Weighted clusters for the spin-1/2 Heisenberg model on a partly triangle-decorated triakis triangular lattice, J = (0.5, 0.4, 1, 1)

Spins 1/2 sit on the infinite triakis triangular lattice with an extra site joined to both ends of each bond of one kind. Its 2D cell has nine sites (A, B1, B2, C1 to C6), and A(1,0) is A shifted by (1,0) cells. Each cell's 21 bonds form four symmetry classes:
class 1, J₁ = 0.5: A–A(1,0), A–A(0,1), A–A(1,−1) (original bonds, making a connected net)
class 2, J₂ = 0.4: A–B1, A–B1(−1,0), A–B1(0,−1), A–B2, A–B2(1,0), A–B2(0,1) (original bonds, making a connected net)
class 3, J₃ = 1: A–C1, A–C2, A–C3(−1,0), A–C4(0,−1), A–C5, A–C6 (making six-arm stars)
class 4, J₄ = 1: B1–C1, B1–C3, B1–C4, B2–C2(−1,0), B2–C5(0,−1), B2–C6 (making three-arm stars)
H = Σ J Sᵢ·Sⱼ counts each bond once, with ħ = 1. Bound the ground-state energy per site, e.

Bounds are rounded outwards (lower ones down, upper ones up). Unless stated otherwise, gaps and percentages come from the printed numbers.

Let c₁, c₂, c₃, c₄ be the means of ⟨S·S⟩ over each class. Then e = (1/6)c₁ + (4/15)c₂ + (2/3)c₃ + (2/3)c₄. Adding angular momenta shows 3c₄ ≥ −5/4 on a three-arm star (B1, C1, C3, C4), 6c₃ ≥ −2 on a six-arm star (A, C1, C2, C5, C6, C3(−1,0), C4(0,−1)), 6c₁ + 6c₃ ≥ −7/2 on a twelve-arm star and c₂ + c₃ + c₄ ≥ −3/4 on a triangle (A, B1, C1). Multiplying by 2/15, 7/180, 1/36 and 4/15 and summing gives e ≥ −0.5417.

Any state bounds e from above. These repeat a unit along the given cell vectors, perhaps with commuting or disjoint gates on top, so that interval arithmetic can evaluate them on the infinite lattice.
optimized unit | repeated by | e ≤
27 unentangled spins | (1,1) (1,−2) | −0.2639
27 spins with 63 commuting gates exp(−iθSᶻSᶻ), one a bond, in local axes | (1,1) (1,−2) | −0.4009
one 16-site and one 11-site cluster | (1,0) (1,−3) | −0.3898
one 16-site and one 11-site cluster joined by four 4-site and two 3-site gates | (1,0) (1,−3) | −0.4218

For Anderson's cluster bound, spread one cell's total couplings, 1.5 for c₁, 2.4 for c₂, 6 for c₃ and 6 for c₄, over the matching terms in a cluster, to make an operator W. Averaged over its symmetry copies, ⟨W⟩ = 9e in the ground state, so e ≥ λ/9 for its lowest eigenvalue λ. The weights can be tuned, and other terms added with weights that cancel over equivalent places, since neither changes that average. These are six of 47 clusters tried with tuned weights, each the best trade-off of bound and simplicity in its size range, except V, picked as a weaker contrast:
I, B1 with five of its six neighbours and one further site: B1, A, A(1,0), A(0,1), C3, C4, B2(1,1)
II, a class-4 bond with its five neighbours and two further sites: B1, C1, A, A(1,0), A(0,1), B2(1,1), C6, C3, C4
III, a triangle with eight of its 30 neighbours: A, B1, A(0,1), A(1,0), B2(0,1), A(−1,1), C3, C1, C4, C5, C6(0,1)
IV, a class-4 bond with its five neighbours and six further sites: B1, C1, A, A(1,0), A(0,1), B2(1,1), A(1,1), C3, C4, B2(1,0), B2(0,1), C2, C5
V, B1 with its six neighbours and six further sites: B1, A, A(1,0), A(0,1), C1, C3, C4, B2(1,0), B2(0,1), B2(1,1), A(1,1), A(1,−1), A(−1,1)
VI, a class-1 bond with twelve of its 30 neighbours and two further sites: A, A(1,0), B1, B2(1,0), A(0,1), A(1,−1), C4, C5(1,−1), B1(0,−1), B2(0,1), B1(1,−1), B2(1,1), A(0,−1), A(1,1), A(−1,1), A(2,−1)

The table has certified lower bounds on e, with the number of free weights in brackets. The gap is from a row's best bound to the best trial state's energy, relative to that energy's magnitude, 0.4218.
cluster | sites | bonds by class | equal weights | tuned weights | added pair terms | added four-site terms | gap | seconds
I | 7 | 3+5+2+2 | −0.6882 | −0.5531 (3) | −0.5518 (4) | −0.5510 (10) | 31% | 0.1
II | 9 | 3+5+4+3 | −0.5989 | −0.5213 (6) | −0.5191 (9) | −0.5185 (44) | 23% | 0.5
III | 11 | 5+6+5+5 | −0.5703 | −0.5178 (9) | −0.5135 (18) | not run | 22% | 0.5
IV | 13 | 5+10+5+5 | −0.6031 | −0.4854 (11) | −0.4810 (24) | not run | 14% | 5
V | 13 | 9+12+3+3 | −0.6603 | −0.5459 (3) | −0.5453 (4) | −0.5431 (14) | 29% | 5
VI | 16 | 13+18+2+2 | −0.7376 | −0.5614 (7) | −0.5596 (17) | not run | 33% | 50
On IV, tuned weights close 65% of the gap from −0.6031 and added pair terms 2.4%. The 13 sites of IV beat the 16 of VI by 0.0786.

Number the sites of IV from 1 to 13. Each row's terms share its weight evenly.
for | terms | equal weight | mean in a ground state of that W | tuned weight
c₁ | 3–4, 3–5 | 0.6 | 0.031 | 1.26
c₁ | 4–5 | 0.3 | 0.065 | 0.24
c₁ | 4–7, 5–7 | 0.6 | −0.251 | 0
c₂ | 1–3 | 0.24 | 0.149 | 0.62
c₂ | 1–4, 1–5 | 0.48 | 0.172 | 0.63
c₂ | 3–10, 3–11 | 0.48 | 0.182 | 1.2
c₂ | 4–6, 5–6 | 0.48 | 0.050 | −0.01
c₂ | 4–10, 5–11 | 0.48 | −0.004 | −0.04
c₂ | 6–7 | 0.24 | −0.396 | 0
c₃ | 2–3 | 1.2 | −0.483 | 2.03
c₃ | 3–12, 3–13 | 2.4 | −0.266 | 2.89
c₃ | 4–8, 5–9 | 2.4 | −0.634 | 1.08
c₄ | 1–2 | 1.2 | −0.370 | 2.06
c₄ | 1–8, 1–9 | 2.4 | −0.282 | 3.24
c₄ | 10–12, 11–13 | 2.4 | −0.661 | 0.7
Equal weights let c₄ be −0.661 on 10–12 but −0.282 on the equivalent 1–8. Tuning gives these two terms the weights 0.35 and 1.6, and both means become −0.375 in a mixture of the tuned W's lowest states. For total Sᶻ = 1/2, 3/2, 5/2, 7/2, 9/2, W's lowest levels are −4.3697, −4.3697, −4.3654, −4.3654, −4.1733, and no other sector goes below the least of them. With these rounded weights, interval Cholesky factorization proves W ≥ −4.3698, so e ≥ −0.4856. The table's −0.4854 comes from a separate certificate, with the weights tuned to seven decimals.

That optimum still tells apart operators that the lattice makes equivalent. Added terms equalize the sets (a) and (b) in turn, each the best of up to four tried, using six of the 13 further free weights.
set | added terms | mean just before its turn | weight
(a) | S·S on 2–4, 2–5 | −0.048 | −0.212
(a) | S·S on 3–8, 3–9 | −0.036 | 0.382
(a) | S·S on 4–9, 5–8 | −0.105 | −0.415
(a) | S·S on 4–12, 5–13 | 0.012 | 0.245
(b) | S·S on 1–12, 1–13 | −0.107 | 0.326
(b) | S·S on 2–10, 2–11 | −0.158 | −0.324
(b) | S·S on 6–8, 6–9 | −0.021 | 0
(b) | S·S on 8–10, 9–11 | −0.090 | −0.002
The 15 earlier weights are now 1.433, 0.067, 0, 1.263, 0.312, 0.831, 0, −0.006, 0, 2, 3.001, 0.999, 1.988, 3.298, 0.714. With this rounding, W ≥ −4.3297, so e ≥ −0.4811, a gain of 0.0045. With unrounded weights, the two steps bring 74% and 26% of the gain. The table's −0.4810 comes from a separate certificate, with all 24 free weights tuned to seven decimals.

The best lower bound is the table's entry for IV with added pair terms, whose certificate isn't printed. So −0.4810 ≤ e ≤ −0.4218, which is 0.1579 to 0.2171 below the unentangled state's −0.2639.
uncertified mean | optimum of cluster IV | best trial state | difference × coefficient in e
c₁ | −0.0388 | 0.0559 | 0.0158
c₂ | 0.0974 | 0.1006 | 0.0009
c₃ | −0.3779 | −0.2914 | 0.0577
c₄ | −0.3728 | −0.3956 | −0.0152
The last column adds up to 0.0592, which is cluster IV's gap.

Retuning cluster IV, without added terms, at other values of J₄ gives these bounds, beside its uncertified means:
J₄ | e ≥ | c₁ | c₂ | c₃ | c₄
0.25 | −0.3126 | −0.13 | 0.03 | −0.39 | −0.23
0.5 | −0.3645 | −0.10 | 0.07 | −0.38 | −0.34
0.75 | −0.4237 | −0.07 | 0.09 | −0.38 | −0.36
1.25 | −0.5486 | −0.04 | 0.11 | −0.38 | −0.38
1.5 | −0.6128 | −0.02 | 0.12 | −0.38 | −0.39
2 | −0.7434 | 0.01 | 0.13 | −0.38 | −0.40
Used as a trial state at another J₄, the original ground state has energy e + ((2/3)c₄)(J₄ − 1), which can't be below that row's bound. Since e ≤ −0.4218, J₄ = 2 gives c₄ ≥ (−0.7434 + 0.4218)/(2/3) ≥ −0.483 and J₄ = 0.25 gives c₄ ≤ (−0.3126 + 0.4218)/(−0.5) ≤ −0.218.